A one-dimensional cluster A₂BC with contact forces

The real line holds two bosons A of mass 5, one particle B of mass 1 and one particle C of mass 3. H = Σpᵢ²/2mᵢ + Σgᵢⱼδ(xᵢ − xⱼ) over six pairs (ħ = 1), where g(AA) = 1, g(AB) = −1, g(AC) = −1 and g(BC) = −1. Is A₂BC stable, and where is the bottom E of its spectrum?

Decimal bounds, including those on the margin of stability, are rounded outwards (lower ones down, upper ones up). Percentages come from the printed bounds.

A pair of reduced mass μ has the cusp exp(−κ|x|), with κ = −μg: κ(AA) = −1 × 5/2 = −5/2, κ(AB) = 1 × 5/6 = 5/6, κ(AC) = 1 × 15/8 = 15/8 and κ(BC) = 1 × 3/4 = 3/4. So AB is bound at −½ × 5/6 × 1 = −5/12, AC is bound at −½ × 15/8 × 1 = −15/16 and BC is bound at −½ × 3/4 × 1 = −3/8.

Hall–Post: the internal kinetic energy is the sum of the pairs' relative ones with weights (mᵢ + mⱼ)/14, and each weight divides that pair's energy. Dropping the AA repulsion leaves E ≥ −2 × (5/12)/(3/7) − 2 × (15/16)/(4/7) − (3/8)/(2/7) = −1883/288 ≥ −6.5382.

Barta: E is at least the least Hψ/ψ of any positive ψ. The product ψ of the six cusps cancels every δ, and decays in each gap at the rate a = Σκ of the pairs spanning it. With vᵢ = −∂ᵢ ln ψ/mᵢ, the six orderings up to reflection have
ordering | a | v | Hψ/ψ = −Σ½mv² | probability, rounded to sum to 1
AABC | 5/24, 65/12, 9/2 | −1/24, −25/24, 11/12, 3/2 | −5/1152 − 3125/1152 − 121/288 − 27/8 = −3751/576 | 0.0071
AACB | 5/24, 65/12, 29/12 | −1/24, −25/24, 1, 29/12 | −5/1152 − 3125/1152 − 3/2 − 841/288 = −4111/576 | 0.0132
ABAC | 5/24, 23/24, 9/2 | −1/24, −3/4, −17/24, 3/2 | −5/1152 − 9/32 − 1445/1152 − 27/8 = −2831/576 | 0.0399
ABCA | 5/24, 23/24, 5/24 | −1/24, −3/4, 1/4, 1/24 | −5/1152 − 9/32 − 3/32 − 5/1152 = −221/576 | 0.8621
ACAB | 5/24, 23/24, 29/12 | −1/24, −1/4, −7/24, 29/12 | −5/1152 − 3/32 − 245/1152 − 841/288 = −1861/576 | 0.0743
BAAC | 29/12, 23/24, 9/2 | −29/12, 7/24, −17/24, 3/2 | −841/288 − 245/1152 − 1445/1152 − 27/8 = −4471/576 | 0.0034
The least value, in BAAC, proves E ≥ −4471/576 ≥ −7.7622. The probabilities go as 1/Πa, and averaging with their unrounded values gives E ≤ −0.9336.

The v need not be a gradient. Squaring ∂ᵢ + mᵢvᵢ proves E ≥ −max Σ½mv² whenever the separation speeds of two neighbours, before and after their exchange, add up to at least −2g: −2 for AA, 2 for AB, 2 for AC and 2 for BC. The optimum rounds to this, with v reversed and negated in mirror images.
ordering | v | Σ½mv²
AABC | 0, −0.83, 0.5, 1.2 | 4.00725
AACB | 0, −0.78, 0.65, 1.95 | 4.056
ABAC | −0.66, −0.69, −0.02, 1.34 | 4.02145
ABCA | −0.84, −0.77, 0.23, 0.87 | 4.03205
ACAB | −0.66, −0.23, 0.34, 2.27 | 4.0338
BAAC | −1.69, 0.34, −0.59, 0.98 | 4.0279
In BAAC, for instance, BA has 2.03 − 0.03 = 2 with ABAC, AA has 2 × (−0.93) = −1.86 and AC has 1.57 + 0.43 = 2 with BACA. Hence E ≥ −4.056.

For an upper bound, let the rate in a gap depend freely on the two groups that it separates: a = 2.2 for A–ABC, 2.1 for B–A₂C, 4 for C–A₂B, 4.9 for A₂–BC and 2.8 for AB–AC.
ordering | probability | v | Σ½mv² | contacts Σga
AABC | 0.0769 | −0.44, −0.54, 0.9, 4/3 | 4.285 | 2.2 − 4.9 − 4 = −6.7
AACB | 0.1465 | −0.44, −0.54, 14/15, 2.1 | 4.725 | 2.2 − 4.9 − 2.1 = −4.8
ABAC | 0.1346 | −0.44, −0.6, −0.24, 4/3 | 3.475 | −2.2 − 2.8 − 4 = −9
ABCA | 0.2447 | −0.44, −0.6, 0.2, 0.44 | 1.208 | −2.2 − 2.8 − 2.2 = −7.2
ACAB | 0.2563 | −0.44, −0.2, 0.14, 2.1 | 2.798 | −2.2 − 2.8 − 2.1 = −7.1
BAAC | 0.1410 | −2.1, −0.14, −0.24, 4/3 | 5.065 | −2.1 + 2.8 − 4 = −3.3
The unrounded entries give E ≤ −3.2606, and sums of 3, 8 and 24 such functions, with identical particles told apart and then symmetrized, give −3.2972, −3.4398 and −3.4615 (1.2 s).

Against E ≤ −3.4615, relative gaps are 89% for Hall–Post, 124% for Barta and 16% for the unrounded v, whose bound is −4.0324 (10 ms). Dropping the AA repulsion lowers that to −4.658. Uncertified, the optimum's multipliers (and the trial state) give probability 0.208 (0.252) to ACAB, 0.112 (0.197) to ABCA and 0.214 (0.163) to AACB, the trial state's three likeliest orderings, while ⟨δ⟩ is under 0.01 (0.67) for AA, 1.34 (1.25) for AB, 2.00 (1.88) for AC and 1.39 (1.34) for BC.

The same bound on the fragments gives thresholds of at least −2.2562 for A + ABC, at least −1.8262 for B + A₂C, −65/48 for AB + AC, at least −1.0037 for C + A₂B and −3/8 for A₂ + BC. So A₂BC is stable, by at least 1.2053, or about 35% of |E|.